Two electrons in a triple well, in one dimension

Two electrons (ħ = m = 1) move in the continuum on the whole line, in the potential v(x) = −3/cosh²(x + 3) − 3/cosh²(x) − 3.5/cosh²(x − 3). They have the softened Coulomb repulsion w(r) = 2/√(r² + 1). E is the lowest singlet, and E′ the lowest triplet.

Bounds, including those on v, orbital energies and Onsager's cost, are rounded outwards (lower ones down, upper ones up). Tabulated gaps and the percentage recovered come from the printed numbers.

Cutting the line at ±7 with Neumann conditions can only lower E, and v ≥ −0.005 outside. With one or two electrons out there, their repulsion dropped and the rest bounded as below, the energy is at least −2.466 − 0.005 = −2.471 or −2 × 0.005 = −0.010. So a lower bound for |x| < 7 holds on the whole line, up to −2.471.

Inside the cuts, orbitals 1 to 4 have energies of at least −2.466, −2.148, −2.027, −0.971. Dropping w gives E ≥ −2 × 2.466 = −4.932.

Onsager: w is positive definite, so the two electrons with countercharges 0.6, 0.5 and 0.8 at −3, 0 and 3 have energy ≥ 0, self-terms included. In place of their repulsion, v gains 0.6w(|x + 3|) + 0.5w(|x|) + 0.8w(|x − 3|), at a cost of ½(2 + 0.6² + 0.5² + 0.8²)w(0) + 0.7w(3) + 0.48w(6) ≤ 3.851. The new levels inside the cuts give E ≥ −2 × 0.513 − 3.851 = −4.877, recovering 7% of w's effect (about 0.738).

A preliminary trial state gives E ≤ −4.19. Bazley's inequality w ≥ P[P(w + c)⁻¹P]⁻¹P − c holds for any projection P and shift c > 0. If P keeps the orbital products with energy under the cutoff −4.19 + c, all others stay at or above −4.19, and a finite matrix gives the bound. For the orbitals (1,1) alone, ⟨w⟩ ≈ 1.647 would become 1/0.3225 − 1.5 ≈ 1.601 at c = 1.5. The cutoff −2.69 keeps twelve singlets and gives −4.194. The best trial state's main configurations in the first eight orbitals have these uncertified weights.
orbitals | energy | in that matrix's lowest state | in the best trial state
(1,3) | −2.466 − 2.027 = −4.493 | 0.5341 | 0.5341
(1,2) | −2.466 − 2.148 = −4.614 | 0.4549 | 0.4548
(2,2) | −2 × 2.148 = −4.296 | 0.0051 | 0.0051
(1,1) | −2 × 2.466 = −4.932 | 0.0041 | 0.0041
(3,3) | −2 × 2.027 = −4.054 | 0.0006 | 0.0006
(2,3) | −2.148 − 2.027 = −4.175 | 0.0005 | 0.0005
(2,4) | −2.148 − 0.971 = −3.119 | 0.0003 | 0.0003
all others | – | 0.0004 | 0.0005

Rayleigh–Ritz with walls at ±7 gives upper bounds, and gaps are relative to w's effect, 0.738.
c | cutoff | Neumann states | lower | upper | gap | time
1.5 | −2.69 | 12 | −4.19386 | −4.19371 | 0.020% | 40 ms
3 | −1.19 | 30 | −4.193827 | −4.193810 | 0.0023% | 40 ms
10 | 5.81 | 148 | −4.1938259 | −4.1938171 | 0.0012% | 70 ms
Neumann cuts at ±4 give −4.566 inside and −4.120 outside, and walls there give −3.840. Neumann cuts at ±5 give −4.206 inside and −2.718 outside, and walls there give −4.182. Altogether −4.1938259 ≤ E ≤ −4.1938171. Even without w, the enclosures of the orbital energies would leave a gap of 4.0×10⁻⁶.

The same method encloses the other state.
state | bound without w (inside the cuts) | main orbitals and weight | lower | upper | minus E
lowest triplet | −4.614 | (1,3), 53% | −4.1936882 | −4.1936791 | [0.0001289, 0.0001468]

Other repulsions give:
w | E | E′ − E
0.2/√(r² + 1) | [−4.76758, −4.76757] | [0.21129, 0.21132]
0.5/√(r² + 1) | [−4.54230, −4.54229] | [0.06122, 0.06124]
1/√(r² + 1) | [−4.37842, −4.37840] | [0.00241, 0.00245]
3/√(r² + 1) | [−4.02065, −4.02063] | [0, 0.00004]